Second-order bounds on the Se–H midpoint density in hydrogen selenide

Hydrogen selenide, H₂Se, lies in the yz plane, with z pointing from Se along the bisector of its two equal bonds. It has Se–H = 1.48 Å and ∠HSeH = 91°. Ĥ is the Coulomb Hamiltonian of 8 electrons (28 more are frozen) in 6 orbitals: 8a₁² 4b₂² 9a₁² 4b₁² of Hartree–Fock (RHF) in cc-pVDZ, and the 2 virtual combinations closest to the STO-3G space. Its rounded integrals define a finite-basis problem, not the continuum one. Energies are in Eh, with totals counted from E(RHF) = −2400.971 Eh. The Fock levels are 8a₁ −0.925 (77% on Se), 4b₂ −0.547 (53% on H), 9a₁ −0.474 (76% on Se), 4b₁ −0.356 (100% on Se), 5b₂ 0.288 (52% on Se) and 10a₁ 0.380 (54% on H). Percentages are uncertified weights of orbitals on sets of like atoms and, below, of vectors in excitations i → a of the RHF determinant (only the largest are listed).

ψ is the lowest of 37 ¹A₁ states (in C₂v), and A is the Se–H midpoint density, the density of all electrons halfway between those nuclei, averaged over the 2 such bonds (in a₀⁻³). Operators are projected on these states. Enclose ⟨A⟩ in ψ with a width quadratic in the error of the trial states φ: the normalized Møller–Plesset wavefunctions through a given order. A sharp floor under the second level may be used. Bounds are rounded outwards. Widths are taken from the printed bounds; other table entries, intermediate steps and diagnostics use unrounded values.

As exceptions, shares of the width and ratios quoted in the text come from the printed numbers. The bound s on the sine of φ's angle to ψ is rounded up.

The one-electron matrix of A has the rounded eigenvalues 0 (×4), 0.0368, 0.0622, and the frozen electrons add 0.0495. Filling the unrounded ones from either end with 4 pairs gives A₋ = 0.049 ≤ A ≤ A₊ = 0.248. The second ¹A₁ level (50% 9a₁ → 10a₁), rounded down, is β = 0.479. A verified Cholesky factorization of Ĥ − β plus a rank-one term proves that only ψ lies below it (this step needs the whole matrix, and is not timed below). Let E and a be the means in φ, r = (Ĥ − E)φ, σ = ‖r‖ and f = (A − a)φ. By Temple and Eckart, the sine of φ's angle to ψ is at most s = σ/√(σ² + (β − E)²).

For x ⊥ φ, subtracting [Ĥ, |x⟩⟨φ| − |φ⟩⟨x|] from A leaves ⟨A⟩ unchanged since ψ is an eigenstate (the hypervirial theorem). In φ, the mean becomes a′ = a − 2⟨r, x⟩ and the spread ρ = ‖f − Kx‖, where K is Ĥ − E projected off φ. Splitting ψ along and across φ then puts ⟨A⟩ between a′ ∓ 2sρ + s²(A∓ − a′ ∓ 2σ‖x‖), and solving Kx ≈ f removes the term linear in s.

Order 3 has E = −0.0346 and σ = 0.01250, so s = 0.01250/√(0.01250² + 0.5136²) ≈ 0.0244. It has a = 0.187947, ‖f‖ = 0.04290 and ⟨r, f⟩ = 1.55×10⁻⁵. On f, K has mean 0.88655 and root mean square 0.90444, so the best multiple is x = (0.88655/0.90444²) f = 1.08 f, with ρ = 0.04290×√(1 − (0.88655/0.90444)²) ≈ 0.00849. With x minimizing ρ among m vectors f, Kf, …:
m | ms | ρ | ‖x‖ | a′ | 2sρ | lower | upper
0 | – | 0.0429 | 0 | 0.187947 | 0.00209 | 0.1857 | 0.1901
1 | 0.7 | 0.00849 | 0.0465 | 0.187914 | 0.000413 | 0.18741 | 0.18837
2 | 2 | 0.00287 | 0.0504 | 0.187929 | 0.000139 | 0.18770 | 0.18811
4 | 3 | 0.000401 | 0.0514 | 0.187927 | 1.95×10⁻⁵ | 0.18782 | 0.18799
8 | 5 | 1.17×10⁻⁵ | 0.0515 | 0.187924 | 5.67×10⁻⁷ | 0.18784 | 0.18797

At m = 8 the bounds are 0.187924 − 5.67×10⁻⁷ − 0.000592×(0.1389 + 0.0013) and 0.187924 + 5.67×10⁻⁷ + 0.000592×(0.0601 + 0.0013). The two terms in ρ are then 0.87% of the width, against 95% at m = 0. The last x is 48% 8a₁ → 10a₁, 32% 4b₂ → 5b₂ and 17% 9a₁ → 10a₁, and its largest contributions to a′ − a are 6.6×10⁻⁵ (8a₁ → 10a₁), −6.3×10⁻⁵ (9a₁ → 10a₁) and 2.2×10⁻⁵ (4b₂ → 5b₂).

Diagonalization gives 0.1879234, from which these errors are counted. Each row uses the first m within 15% of its best width, and the last column divides its width by 0.000678, the distance from RHF's 0.188601 to the uncertified true 0.187923 (A₋ or A₊ marks a bound no better than that):
φ | dimension | σ | s | error of a | of the last a′ | width at m = 0 | m used | lower | upper | relative width
RHF | 1 | 0.203 | 0.390 | 0.00068 | 0.00054 | 0.11 | 4 | 0.162 | 0.202 | 59
order 1 | 18 | 0.0723 | 0.141 | 0.00044 | 6.1×10⁻⁵ | 0.029 | 4 | 0.1849 | 0.1896 | 6.9
order 2 | 37 | 0.0294 | 0.0572 | 0.00013 | 8.4×10⁻⁶ | 0.012 | 8 | 0.18746 | 0.18814 | 1.0
order 3 | 37 | 0.0125 | 0.0244 | 2.4×10⁻⁵ | 1.1×10⁻⁶ | 0.0044 | 8 | 0.18784 | 0.18797 | 0.19
order 4 | 37 | 0.00540 | 0.0106 | −4.0×10⁻⁶ | 1.0×10⁻⁷ | 0.0019 | 8 | 0.187907 | 0.187931 | 0.035
order 6 | 37 | 0.00101 | 0.00197 | −4.8×10⁻⁶ | <10⁻⁸ | 0.00035 | 8 | 0.1879228 | 0.1879238 | 0.0015

From order 1 to order 6, s falls 72-fold, the plain width 83-fold and the corrected one 4700-fold. The RHF value, 0.18860099, is first excluded by order 2, and order 6 proves that correlation in this space lowers ⟨A⟩ by 0.0006771 to 0.0006782 a₀⁻³. Of the uncertified shift, −0.000678, changes of occupation (chiefly 8a₁ −0.006, 4b₂ −0.031, 9a₁ −0.024, 5b₂ +0.034 and 10a₁ +0.027) supply −0.000363. The other −0.000315 is off-diagonal, A_pq times the density matrix, with its largest terms from 9a₁–10a₁ (2×0.0126×(−0.0202) ≈ −0.00051), 8a₁–10a₁ (2×0.0262×0.00853 ≈ 0.00045) and 8a₁–9a₁ (2×0.0164×(−0.00787) ≈ −0.00026).

Changing Se–H from 1.48 Å, with new orbitals, order 6 gives:
Se–H | RHF | range | s | m | ρ | a′ | lower | upper
1.30 Å | 0.27405 | [0.132, 0.334] | 0.00092 | 16 | 7.1×10⁻¹⁰ | 0.2737257 | 0.2737255 | 0.2737258
1.70 Å | 0.13358 | [0.015, 0.182] | 0.0047 | 8 | 1.4×10⁻⁵ | 0.1324158 | 0.1324130 | 0.1324171
2.00 Å | 0.08552 | [0.003, 0.116] | 0.013 | 8 | 2.0×10⁻⁵ | 0.083622 | 0.083607 | 0.083628
2.40 Å | 0.04668 | [0.0002, 0.0607] | 0.038 | 8 | 2.0×10⁻⁵ | 0.043906 | 0.043841 | 0.043932

So ⟨A⟩ falls at each step from 1.30 Å to 2.40 Å.